Can one electron bind four equal nuclei as a butterfly? Bounding the critical charge with a few certificates

An electron moves around these fixed nuclei, whose positions in bohr are R times these (x, y, z):
  1: charge 1 at (0, 0.5, −0.23)
  2: charge 1 at (0, −0.5, −0.23)
  3: charge 1 at (0.75, 0, 0.22)
  4: charge 1 at (−0.75, 0, 0.22)
E(R) is the ground-state energy. In atomic units, without the constant repulsion between the nuclei, H = −∇²/2 + V, where V is the sum over the nuclei of −(charge)/(distance from the nucleus). Write Δ for ∇².

The nuclei repel with an energy C/R, where C, the sum of their inverse distances at R = 1, is just over 5.637. If every nucleus has charge Z ≤ 2 instead, and all distances are divided by Z, the total energy is Z²(E(R) + ZC/R). An atom and bare nuclei far apart have −Z²/2. So the shape is bound only if
  ZC < −R(E(R) + 1/2).
Variational calculations with many Gaussians find the right side largest near R = 2.6, where E ≈ −1.8500 makes it 3.510 (computed). So the condition can be met up to about Z = 0.623. The task is to prove, without a basis set, that the right side is at most K = 3.6 for every R up to 10.

A few values of R are enough. With lengths in units of R, R²H is the kinetic energy plus R times a fixed potential, so R²E(R) is a minimum of linear functions of R. It is therefore concave, and lies above its chords. It is 0 at R = 0. The claim is that it lies above the parabola −R²/2 − KR. If a proved bound E ≥ e puts it above by a margin
  m = R²(1/2 + e) + KR,
call √(2m) that point's radius. The chord between two points R₁ < R₂ stays above the parabola if R₂ − R₁ is at most the sum of their radii, since the tangent from each point touches the parabola one radius away. So it is enough to cover the range from 0 to 10 with intervals of these radii, the last of them centred at 10 or beyond.

The local energy of φ = exp(−S) is
  W = Hφ/φ = V + ΔS/2 − |∇S|²/2.
For any state ψ, integration by parts gives ⟨ψ|H − W|ψ⟩ = ∫|∇ψ − ψ∇φ/φ|²/2 ≥ 0, so E ≥ inf W (Barta's inequality). Here S must be finite inside the region. It may have cusps, but no kink across a surface, which would add a delta function to W. “Proved” means that W ≥ the bound was verified for all configurations by interval arithmetic on boxes, with 1/r as a coordinate far away, and with each pole bounded through its coefficient. Proved bounds on E, and their radii, are rounded down.

Terms that are alike share a coefficient, and are written as sums:
  Σ is over all the nuclei
  Σ_A is over nuclei 1 and 2
  Σ_B is over nuclei 3 and 4
  Σ_K is over the pair (1, 2), 1.0R apart
  Σ_L is over the pairs (1, 3), (1, 4), (2, 3) and (2, 4), 1.0R apart
  Σ_T is over the triples (1, 2, 3) and (1, 2, 4)
Inside a sum, a, b and d are the electron's distances from the first, second and third nucleus. So |∇a| = 1 and Δa = 2/a, and c = ∇a·∇b is the cosine of the angle between the directions to the two nuclei. Also r² = x² + y² + z².

Each new term in S comes from a scan of simple ones, with constants sized from the charges and the variational calculation at that R. Every candidate in turn is added, with all the coefficients roughly optimized, and one is picked by how much of the gap to the computed E it closes, with a penalty for its length. The other candidates shown are sampled afterwards, favouring those that gain, but leaving out any that beat it or nearly tie.

Round 1. Try R = 0.8. There E ≈ −3.99 (computed), which would allow a radius of 1.1. With only the terms Σ_A(a) and Σ_B(a), S loses too much of the margin. Try about 20 candidates for another term, including these:
  term | best bound | radius
  ln(Σ(1/(3 + a)⁴)) | −4.26 | 0.97
  ln(Σ(exp(−1.2a))) | −4.13 | 1.1
  ln(1.5 Σ_A(exp(−0.8a)) + Σ_B(exp(−0.8a))) | −4.17 | 1.0
Keep ln(Σ(exp(−1.2a))).
With S = 0.2 Σ_A(a) + 0.1 Σ_B(a) − 1.6 ln(Σ(exp(−1.2a))), E ≥ −4.14 is proved.
So m = 0.8²(1/2 − 4.14) + 3.6×0.8 ≈ 0.550, and the radius is at least 1.04, which reaches from 0 to 1.84. The intervals now reach R = 1.84.

Round 2. Step beyond the intervals by about the last radius, and try R = 2.8. There E ≈ −1.752 (computed), which would allow a radius of 0.73. The terms so far give at best −1.862 (computed), which loses too much of the margin. Try about 140 candidates for another term, including these:
  term | best bound | radius
  Σ_K(1/(5 + ab)) | −1.860 | none
  ln(1.5 Σ_A(exp(−0.8a)) + Σ_B(exp(−0.8a))) | −1.808 | none
  ln(1.5 Σ_A(exp(−a)) + Σ_B(exp(−a))) | −1.830 | none
  Σ_K(1/(2 + ab)) | −1.861 | none
Keep ln(1.5 Σ_A(exp(−0.8a)) + Σ_B(exp(−0.8a))). That is still too low, so try about 120 candidates for another term, including these:
  term | best bound | radius
  y²/(5 + r²)² | −1.795 | none
  Σ_K(1/(2 + ab)) | −1.806 | none
  Σ_K(1/(5 + ab)) | −1.804 | none
Keep y²/(5 + r²)². That is still too low, so try about 140 candidates for another term, including these:
  term | best bound | radius
  Σ_T(abd/(a + b + d)³) | −1.785 | 0.11
  Σ_A(√(5 + a²)) | −1.788 | none
  Σ_L(1/(a + b)) | −1.782 | 0.24
Keep Σ_L(1/(a + b)). That is still too low, so try about 130 candidates for another term, including these:
  term | best bound | radius
  Σ_L(ln(5 + ab)) | −1.7777 | 0.35
  1/Σ(a) | −1.7816 | 0.25
  Σ_T(abd/(a + b + d)³) | −1.7758 | 0.39
Keep Σ_T(abd/(a + b + d)³). That is still too low, so try about 110 candidates for another term, including these:
  term | best bound | radius
  ln(Σ(1/(0.5 + a))) | −1.7734 | 0.44
  x²y²/(5 + r²)³ | −1.7697 | 0.50
  x²y²/(0.5 + r²)³ | −1.7753 | 0.40
Keep x²y²/(5 + r²)³.
With S = 0.037 Σ_A(a) + 0.107 Σ_B(a) + 0.14 ln(Σ(exp(−1.2a))) − 1.9 ln(1.5 Σ_A(exp(−0.8a)) + Σ_B(exp(−0.8a))) + 0.8y²/(5 + r²)² + 0.2 Σ_L(1/(a + b)) − 0.6 Σ_T(abd/(a + b + d)³) + 2x²y²/(5 + r²)³, E ≥ −1.772 is proved.
So m = 2.8²(1/2 − 1.772) + 3.6×2.8 ≈ 0.108, and the radius is at least 0.46, which reaches from 2.34 to 3.26. That leaves a hole between 1.84 and 2.34.

Round 3. Try R = 2, inside the hole. There E ≈ −2.234 (computed), which would allow a radius of 0.73.
With S = −0.02 Σ_A(a) + 0.095 Σ_B(a) + 0.05 ln(Σ(exp(−1.2a))) − 2.2 ln(1.5 Σ_A(exp(−0.8a)) + Σ_B(exp(−0.8a))) + y²/(5 + r²)² + 0.1 Σ_L(1/(a + b)) − 0.6 Σ_T(abd/(a + b + d)³) + 2x²y²/(5 + r²)³, E ≥ −2.261 is proved.
So m = 2²(1/2 − 2.261) + 3.6×2 ≈ 0.156, and the radius is at least 0.55, which reaches from 1.45 to 2.55. The intervals now reach R = 3.26.

Round 4. Step beyond the intervals by about the last radius, and try R = 3.7. There E ≈ −1.428 (computed), which would allow a radius of 1.1.
With S = 0.05 Σ_A(a) + 0.09 Σ_B(a) + 0.23 ln(Σ(exp(−1.2a))) − 1.8 ln(1.5 Σ_A(exp(−0.8a)) + Σ_B(exp(−0.8a))) + 0.4y²/(5 + r²)² + 0.2 Σ_L(1/(a + b)) − 0.6 Σ_T(abd/(a + b + d)³) + 2.6x²y²/(5 + r²)³, E ≥ −1.449 is proved.
So m = 3.7²(1/2 − 1.449) + 3.6×3.7 ≈ 0.3282, and the radius is at least 0.81, which reaches from 2.89 to 4.51. The intervals now reach R = 4.51.

Round 5. Step beyond the intervals by about the last radius, and try R = 5.2. There E ≈ −1.123 (computed), which would allow a radius of 1.9.
With S = 0.06 Σ_A(a) + 0.063 Σ_B(a) + 0.33 ln(Σ(exp(−1.2a))) − 1.8 ln(1.5 Σ_A(exp(−0.8a)) + Σ_B(exp(−0.8a))) + 0.3 Σ_L(1/(a + b)) − 0.7 Σ_T(abd/(a + b + d)³) + 2x²y²/(5 + r²)³, E ≥ −1.156 is proved.
So m = 5.2²(1/2 − 1.156) + 3.6×5.2 ≈ 0.982, and the radius is at least 1.4, which reaches from 3.8 to 6.6. The intervals now reach R = 6.6.

Round 6. Step beyond the intervals by about the last radius, and try R = 8. There E ≈ −0.879 (computed), which would allow a radius of 3.0.
With S = 0.044 Σ_A(a) + 0.06 Σ_B(a) + 0.44 ln(Σ(exp(−1.2a))) − 1.9 ln(1.5 Σ_A(exp(−0.8a)) + Σ_B(exp(−0.8a))) + 1.6 Σ_L(1/(a + b)) + 0.7 Σ_T(abd/(a + b + d)³) + 0.3x²y²/(5 + r²)³, E ≥ −0.913 is proved.
So m = 8²(1/2 − 0.913) + 3.6×8 ≈ 2.37, and the radius is at least 2.17, which reaches from 5.83 to 10.17. The intervals now reach R = 10.17.

Round 7. The end of the range needs a certificate of its own, so try R = 10. There E ≈ −0.800 (computed), which would allow a radius of 3.5.
With S = 0.036 Σ_A(a) + 0.06 Σ_B(a) + 0.52 ln(Σ(exp(−1.2a))) − 2 ln(1.5 Σ_A(exp(−0.8a)) + Σ_B(exp(−0.8a))) + 3 Σ_L(1/(a + b)) + 2 Σ_T(abd/(a + b + d)³), E ≥ −0.829 is proved.
So m = 10²(1/2 − 0.829) + 3.6×10 ≈ 3.10, and the radius is at least 2.48, which reaches from 7.52 to 12.48. The intervals now reach R = 12.48.

These 7 certificates prove E(R) ≥ −1/2 − 3.6/R for all R ≤ 10. So at none of those sizes can one electron bind this shape if 0.639 ≤ Z ≤ 2, where the lower end is just over K/C. In particular, H₄³⁺ is not bound in this shape at any of these sizes.